Moment hierarchy for the spin-3/2 Heisenberg model on the prismatic pentagonal lattice, J = (1, 1, 1)

Spins 3/2 sit on the infinite prismatic pentagonal lattice (the dual of the tiling 3³.4²). Its 2D cell has three sites (A, B1, B2), and B2(−1,0) is B2 shifted by (−1,0) cells. Each cell's five bonds form three symmetry classes:
class 1, J₁ = 1: B1–B2, B1–B2(−1,0) (making chains)
class 2, J₂ = 1: A–B1, A–B2(0,−1) (making three-site paths)
class 3, J₃ = 1: A–A(1,0) (making chains)
H = Σ J Sᵢ·Sⱼ counts each bond once, with ħ = 1. Bound the ground-state energy per site, e.

Bounds and proved ranges are rounded outwards (lower ends down, upper ends up), and a tiny safety margin can shift even round values. Gaps and percentages come from the printed numbers.

Let c₁, c₂, c₃ be the means of ⟨S·S⟩ over each class. Then e = (2/3)c₁ + (2/3)c₂ + (1/3)c₃. Squares give a first bound. Their four-spin terms cancel by S×S = iS, and an unbonded pair is given its extreme S·S.
Let S be A's spin, and L₂ the sum over B1, B2(0,−1) and L₃ the sum over A(1,0), A(−1,0). For U = −6.7 S − 1.5 L₂ − 1.4 L₃ + iS×(L₂ + 0.9 L₃) and V = 10 + S·(L₂ + 0.9 L₃),
  0 ≤ U†·U + V² = 268.3375 + 49.5 S·L₂ + 45.49 S·L₃ + 6L₂² + 10.95 L₂·L₃ + 4.9975 L₃².
On average S·L₂ = 2c₂, S·L₃ = 2c₃, L₂² ≤ 12, L₂·L₃ ≤ 9 and L₃² ≤ 12, so 99c₂ + 90.98 c₃ ≥ −498.8575.
Let S be B1's spin, and L₁ the sum over B2, B2(−1,0) and L₂ the spin of A. For U = −5.3 S − 1.5 L₁ − 1.3 L₂ + iS×(L₁ + 0.9 L₂) and V = 8 + S·(L₁ + 0.9 L₂),
  0 ≤ U†·U + V² = 169.3375 + 38.5 S·L₁ + 34.57 S·L₂ + 6L₁² + 10.65 L₁·L₂ + 4.7275 L₂².
On average S·L₁ = 2c₁, S·L₂ = c₂, L₁² ≤ 12, L₁·L₂ ≤ 4.5 and L₂² = 3.75, so 77c₁ + 34.57 c₂ ≥ −306.990625.
Multiplying by 0.003664 and 0.008658 and adding gives e ≥ −4.48574 + R, with the remainder R = 0.0000007 c₁ + 0.00463 c₂ − 0.00002 c₃ (rounded away from zero). Since c₁ ≥ −15/4, c₂ ≥ −15/4 and c₃ ≤ 9/4, R ≥ −0.01742. So e ≥ −4.5032.

Any state bounds e from above. These repeat a unit along the given cell vectors, perhaps with commuting or disjoint gates on top, so that interval arithmetic can evaluate them on the infinite lattice.
optimized unit | repeated by | e ≤
twelve unentangled spins | (2,0) (1,−2) | −2.8713
twelve spins with 20 commuting gates exp(−iθSᶻSᶻ), one a bond, in local axes | (2,0) (1,−2) | −3.2665
one 8-site and one 4-site cluster | (2,0) (1,−2) | −3.1736
one 8-site and one 4-site cluster joined by five 2-site gates | (2,0) (1,−2) | −3.2973

The matrix ⟨P†Q⟩ over any list of operators is positive semidefinite in every state. A ground state averaged over symmetries keeps its energy, so entries can be equated under translations and 4 point operations, and many vanish or coincide by spin symmetries and time reversal. Optimizing over the remaining entries, or moments, is a semidefinite program, whose dual certificate is verified in interval arithmetic. Lists are centred on A and B1, with 1 included, and reach is the sum of an operator's sites' distances from the centre, in bonds. For example, with A, B1, A(1,0) as sites 0 to 2, the matrix's real part, summed over components, includes
P \ Q | S₀ | S₁ | S₂ | iS₀×S₁ | iS₀×S₂
S₀ | 15/4 | c₂ | c₃ | −c₂ | −c₃
S₁ | c₂ | 15/4 | ⟨S₁·S₂⟩ | c₂ | 0
S₂ | c₃ | ⟨S₁·S₂⟩ | 15/4 | 0 | c₃
iS₀×S₁ | −c₂ | c₂ | 0 | 225/16 − c₂ − ⟨(S₀·S₁)²⟩ | (15/4)⟨S₁·S₂⟩ − Re⟨(S₀·S₁)(S₀·S₂)⟩
iS₀×S₂ | −c₃ | 0 | c₃ | (15/4)⟨S₁·S₂⟩ − Re⟨(S₀·S₁)(S₀·S₂)⟩ | 225/16 − c₃ − ⟨(S₀·S₂)²⟩

rung | operators added (how many at each centre) | moments | e ≥ | relative gap to −3.2973 | uncertified c₁, c₂, c₃ | seconds
1 | Sᵢ to reach 1 (5+4) | 8 | −6.2501 | 90% | −3.75, −3.75, −3.75 | <0.1
2 | Sᵢ to reach 4 (47+40) | 92 | −4.8043 | 46% | −3.15, −2.73, −2.64 | <0.1
3 | Sᵢ·Sⱼ on bonds to reach 4 (18+13) | 134 | −4.8043 | 46% | −3.15, −2.73, −2.64 | <0.1
4 | Sᵢ×Sⱼ on bonds to reach 5 (32+25) | 288 | −3.6433 | 10% | −2.38, −2.11, −1.95 | 0.2
5 | rank-2 SᵢSⱼ on bonds to reach 4 (18+13) | 288 | −3.6433 | 10% | −2.38, −2.11, −1.95 | 0.2
6 | products of spins two steps apart to reach 3 (72+48) | 739 | −3.6211 | 9.8% | −2.37, −2.11, −1.92 | 0.7
7 | three-spin products to reach 3 (64+40) | 1325 | −3.5605 | 8.0% | −2.34, −2.05, −1.90 | 2
8 | Sᵢ to reach 5 (71+63); Sᵢ·Sⱼ on bonds to reach 6 (38+29); Sᵢ×Sⱼ on bonds to reach 7 (60+49); rank-2 SᵢSⱼ on bonds to reach 6 (38+29); products of spins two steps apart to reach 5 (198+153); three-spin products to reach 5 (128+84) | 4495 | −3.5344 | 7.2% | −2.32, −2.04, −1.88 | 30
Rank 2 is the symmetric traceless part of the tensor product, and pairs two steps apart get all three products. Three-spin products live on connected triples, as Sᵢ(Sⱼ·Sₖ) and Sᵢ·(Sⱼ×Sₖ). The levels of a two-arm star require 2c₁ ≥ −6, but rungs 1, 2 and 3 have −7.50, −6.30 and −6.30. Rung 4 has −4.76.

Starting from rung 7's −3.5605, each group of operators is either dropped or extended by one shell, and the extensions' gains were used to choose rung 8:
operators | e ≥ if dropped | next reach (how many) | moments | e ≥ if extended
Sᵢ | −3.6245 | 5 (71+63) | 1618 | −3.5583
Sᵢ·Sⱼ on bonds | −3.5849 | 5 (32+25) | 1427 | −3.5594
Sᵢ×Sⱼ on bonds | −3.6653 | 6 (38+29) | 1411 | −3.5587
rank-2 SᵢSⱼ on bonds | −3.5605 | 5 (32+25) | 1427 | −3.5605
products of spins two steps apart | −3.5824 | 4 (138+99) | 1940 | −3.5538
three-spin products | −3.6211 | 5 (128+84) | 2511 | −3.5539
Dropping Sᵢ×Sⱼ on bonds costs most, 0.1048 or 40% of that rung's gap.

Rung 8 raises the −4.5032 worked out above to −3.5344, with a separate certificate that isn't printed. So −3.5344 ≤ e ≤ −3.2973, which is 0.4260 to 0.6631 below the unentangled state's −2.8713. Diagonalizing 9 sites with periods (2,−1) (1,1) gives an uncertified −3.3048. Minimizing and maximizing a mean under rung 7 and e ≤ −3.2973 bounds it too.
symmetry-averaged mean | rung 8, uncertified | best trial state | proved range
c₁ | −2.321 | −2.220 | −2.813 to −1.322
c₂ | −2.040 | −1.963 | −2.907 to −0.790
c₃ | −1.882 | −1.527 | −2.813 to 0.224
S·S on A–B2 (2 steps) | 0.807 | not run | −0.072 to 1.635
S·S on A–B1(1,0) (2 steps) | 0.258 | not run | −1.189 to 1.571
S·S on A–B2(1,0) (3 steps) | 0.184 | not run | −2.059 to 1.779
S·S on A–A(0,1) (3 steps) | −0.497 | not run | not run
S·S on A–A(1,1) (4 steps) | 0.453 | not run | not run

At other values of the spin S, rung 7 and a state with commuting gates, its repeating unit and angles chosen afresh for each row, give these bounds, beside the rung's uncertified means, all divided by S²:
S | e/S² ≥ | e/S² ≤ | relative gap | c₁ | c₂ | c₃ | S·S on A–B2
1/2 | −2.1897 | −1.8287 | 20% | −1.46 | −1.25 | −1.15 | 0.32
1 | −1.7463 | −1.5434 | 13% | −1.15 | −1.01 | −0.92 | 0.36
2 | −1.5025 | −1.4068 | 6.8% | −0.98 | −0.86 | −0.81 | 0.37
5/2 | −1.4555 | −1.3802 | 5.5% | −0.95 | −0.84 | −0.79 | 0.37
3 | −1.4247 | −1.3620 | 4.6% | −0.93 | −0.82 | −0.77 | 0.37